Jaynes–Cummings–Hubbard model on the sawtooth chain at filling 2

Each site of the infinite sawtooth chain (a base chain of A sites, with a tip B joined to both ends of each base bond) holds any number of photons a, and one two-level atom with lowering operator σ, so that n = a†a + σ†σ counts excitations. An A site (1/2 of all) has 2 tip bonds and 2 base bonds, and a B site has 2 tip bonds.
H = −Σ_tip K_ij − 2 Σ_base K_ij + Σ u_i, with K_ij = a_i†a_j + h.c. and u = −60(a†σ + σ†a).
Bound e, the lowest energy per site at mean density ⟨n⟩ = 2.

Bounds and percentage ranges are rounded outwards (lower ends down, upper ends up), and the tail's coefficients down. Gaps and other percentages come from the printed numbers.

Anderson's bound writes H as a sum of overlapping cluster Hamiltonians h, each at least its lowest level. A chemical potential handles the density: replacing u by v = u + 26.4n shifts e by 52.8. Each h conserves N = Σ n, so small N can be diagonalized (levels at or near the minimum are rounded down, to certified floors). For the tail of large N, h is bounded by a sum of one-site floors, since ±K_ij ≤ n_i + n_j, and a tangent to the lower polariton, −60√n, gives u ≥ −247/4 − (3600/247)n.
A tip bond, from A to B, has h = −K₁₂ + (1/6)v₁ + ½v₂. For N = 0…7 the lowest levels are 0, −16.83, −22.555, −23.454, −23.4941, −22.885, −21.838, −20.475, and none is below −18.872 from there to N = 18. For whole n the floor is 0.97085n − 247/24 ≥ 0.96n − 247/24 on A and 4.9125n − 30.875 ≥ 0.96n − 30.875 on B, so h ≥ 0.96N − 247/6, which is at least −22.9267 from N = 19 on.
A base bond has h = −2K₁₂ + (1/3)(v₁ + v₂). For N = 0…7 the lowest levels are 0, −12.225, −22.884, −25.113, −26.0297, −26.016, −25.339, −24.161. For whole n the floor is 1.9417n − 247/12 ≥ 1.9n − 247/12 on each end, so h ≥ 1.9N − 247/6, which is at least −25.9667 from N = 8 on.
So e ≥ −52.8 − 23.4941 + 1/2 × (−26.0297) ≥ −89.309.

Trial states bound e from above. The best Gutzwiller product of one-site states that was found has probabilities P(0), P(1), … ≈ 0.002, 0.186, 0.439, 0.279, 0.080, 0.013, 0.001, <0.001, … with |⟨a⟩| = 1.27 and |⟨σ⟩| = 0.43 on A, and 0.001, 0.392, 0.514, 0.088, 0.005, <0.001, … with |⟨a⟩| = 0.93 and |⟨σ⟩| = 0.36 on B. From its unrounded amplitudes, on-site energy −82.91 and hopping −5.599 give e ≤ −88.509. Products of clusters of 2 and 1 sites, holding 1/2 of the base bonds, give −88.535. Matrix-product states of bond dimension 2, 4, 8 and 12 give −88.653, −88.678, −88.679 and −88.681.

In the table, a cluster's bonds first have equal weights within a class, each with its share of its ends. Then each u, n and bond gets its own weight. The chemical potential is optimized for every entry. Sectors up to the listed N are certified one by one, on symmetric states, which hold the lowest level by Perron–Frobenius. An asterisk means that the tail's floor is reached, so a higher N could do better. Gaps from the reweighted bounds to −88.681 are relative to T = 5.66, the size of the hopping energy in the matrix-product state.
clusters | sites | N ≤ | states in the largest sector | e ≥ (equal) | e ≥ (reweighted) | gap | seconds
bonds | 2, 2 | 18 | 72 | −89.306 | −89.297* | 11% | 0.4
pairs of adjacent bonds of one class | 3, 3, 3 | 63 | 8002 | −89.063 | −88.988* | 5.4% | 40
triangles | 3 | 29 | 1712 | −89.013 | −89.013 | 5.9% | 1

For the pairs of adjacent bonds of one class, leaving the weights of n, of u or of the bonds unoptimized gives −89.027, −89.022 or −89.012. With all weights free, also making equivalent sites agree on every P(n) up to n = 5 gives −88.972. Thus −88.972 ≤ e ≤ −88.681, and the Gutzwiller bound is too high by 3.0% to 8.2% of T.

With the hopping scaled by s, using reweighted triangles:
s | e ≥ | Gutzwiller e ≤
1/4 | −85.286 | −84.994
1/2 | −86.314 | −85.922
3/4 | −87.602 | −87.151
5/4 | −90.492 | −89.939
3/2 | −92.015 | −91.416
2 | −95.150 | −94.468
As e is concave in s, the true hopping energy at s = 1 is at least (−95.15 + 88.681)/1 = −6.469 and at most (−88.681 + 86.314)/0.5 = −4.734.